One electron on the bare nuclei of C₃H₉OP (SMILES COCCP)

The 14 nuclei of C₃H₉OP are fixed by this idealized Z-matrix, in bohr and degrees:
C1
O2 C1 2.7
C3 O2 2.7 C1 112
C4 C3 2.9 O2 109 C1 180
P5 C4 3.5 C3 113 O2 −75
H6 C1 2.05 O2 108 C3 180
H7 C1 2.05 O2 110 C3 −60
H8 C1 2.05 O2 111 C3 60
H9 C3 2.05 O2 110 C1 55
H10 C3 2.05 O2 108 C1 −65
H11 C4 2.05 C3 110 O2 45
H12 C4 2.05 C3 110 O2 165
H13 P5 2.65 C4 97 C3 165
H14 P5 2.7 C4 96 C3 65
One nonrelativistic electron in ℝ³ has H = −½Δ − Σ Zᵢ/rᵢ in atomic units. We enclose the deepest levels of this ion, C₃H₉OP⁴⁹⁺.

Bounds are rounded outwards (lower ones down, upper ones up). Percentages come from the printed numbers.

Near a nucleus Z, the other 13 attract by Φ + U₁ + U₂ + …, where the multipole Uₗ has the angular mean square (Mₗrˡ)²/(2l+1), so M₁ is the field. Its 1s level should be near e = −Z²/2 − Φ. Distances are shown rounded, but all sums use them unrounded.
O2: Φ = 2×6/2.7 + 6/4.56 + 15/6.26 + 2×1/3.86 + 2×1/3.91 + 1/3.93 + 1/4.83 + 1/6.31 + 1/8.04 + 1/5.33 ≈ 10.120, so e ≈ −42.120. The fields, 0.82 from C1, 0.82 from C3, 0.38 from P5, 0.29 from C4 and 9 more, combine to M₁ = 1.15; M₂ = 0.483 and M₃ = 0.190.
P5: Φ = 6/8.64 + 8/6.26 + 6/5.35 + 6/3.5 + 1/9.72 + 1/8.76 + 1/9.90 + 1/5.63 + 1/7.08 + 2×1/4.55 + 1/2.65 + 1/2.7 ≈ 6.634, so e ≈ −119.134. The fields, 0.49 from C4, 0.21 from C3, 0.20 from O2, 0.14 from H13 and 9 more, combine to M₁ = 1.04; M₂ = 0.163 and M₃ = 0.059.

Cutting space into disjoint balls and their exterior, with Neumann conditions, lowers every level. For a nucleus alone in a ball of radius d, the slopes of hydrogen's regular s and p solutions at Zd give floors, in units of Z²: P (d = 1) has its first two levels above −0.501×225 and −0.126×225; O (d = 0.7) has its first two levels above −0.503×64 and −0.181×64; C (d = 0.7) has no level under −0.522×36; H (d = 0.6) has no level under −2.557. In P5's ball the others attract by at most Σ Z/(distance − 1) ≈ 6/7.64 + 8/5.26 + 6/4.35 + 6/2.5 + 1/8.72 + 1/7.76 + 1/8.90 + 1/4.63 + 1/6.08 + 2×1/3.55 + 1/1.65 + 1/1.7, which rounds up to 8.6. The exterior's potential is harmonic, so it is lowest on some ball's surface. For each ball, here are that attraction, the floors under its first two levels, and the floor under the potential on its surface.
ball | others | first | second | surface
C1 | 11.7 | −30.5 | – | −20.3
O2 | 12.6 | −44.8 | −24.2 | −24.1
C3 | 14.7 | −33.5 | – | −23.3
C4 | 14.2 | −33.0 | – | −22.8
P5 | 8.6 | −121.4 | −37.0 | −23.6
H9 (the worst H) | 14.4 | −17.0 | – | −16.1
So at most 2 levels lie under ρ = −37, set by P5's second level, and the ground energy is at least −121.4, against −1250 for the united atom. The balls tried give no ρ a full hartree above the 1s levels of C, so those aren't enclosed.

With that count, Temple's lower bound lies about σ²/(−37 − e) under the energy of a trial function with variance σ². A plain 1s has σ² ≈ M₁²/Z² + 9M₂²/2Z⁴ + 45M₃²/Z⁶. The factor 1 + Σ Uₗ(1/(lZ²) + r/((l+1)Z)), over l ≤ L, cancels those multipoles and gains about 9M₁²/4Z⁴ + 15M₂²/2Z⁶ + 525M₃²/8Z⁸.
O2: σ² ≈ 1.15²/64 + 0.483²/910 + 0.190²/5825 ≈ 0.021, and with every remainder bounded it is at most 0.022, costing 0.022/5.12 = 0.0043. Polarizing gains 0.00073 + 6.7×10⁻⁶ + 1.4×10⁻⁷, and leaves σ² ≤ 0.00028, 1.2×10⁻⁵, 4.5×10⁻⁶ for L = 1, 2, 3.
P5: σ² ≈ 1.04²/225 + 0.163²/11250 + 0.059²/253125 ≈ 0.0048, and with every remainder bounded it is at most 0.0049, costing 0.0049/82.1 = 6.0×10⁻⁵. Polarizing gains 4.8×10⁻⁵ + 1.7×10⁻⁸ + 8.9×10⁻¹¹, and leaves σ² ≤ 2.7×10⁻⁶, 3.2×10⁻⁸, 1.7×10⁻⁸ for L = 1, 2, 3.

Lehmann's method treats the 2 functions together: if (H−λ)(H−ρ) is negative on the span of m of them, m levels lie between λ and ρ. Terms between sites are bounded by Cauchy–Schwarz. This and Ritz's upper bounds take 0.3 s of interval arithmetic. The table has each level's enclosure without polarization, its widths before rounding as L grows, and the best enclosure.
level | near | L=0 | widths at L=1, 2, 3 | best | width/Φ
1 | P5 | [−119.133613, −119.133553] | 3×10⁻⁸, 4×10⁻¹⁰, 2×10⁻¹⁰ | [−119.133601823, −119.133601822] | 2×10⁻⁸%
2 | O2 | [−42.1237, −42.1195] | 5×10⁻⁵, 2×10⁻⁶, 8×10⁻⁷ | [−42.1202793, −42.1202785] | 8×10⁻⁶%

To more digits O2's e is in [−42.1195395, −42.1195394], so level 2 lies between 0.000739 and 0.000740 below it. The balls' −121.4 was 1.9% too low.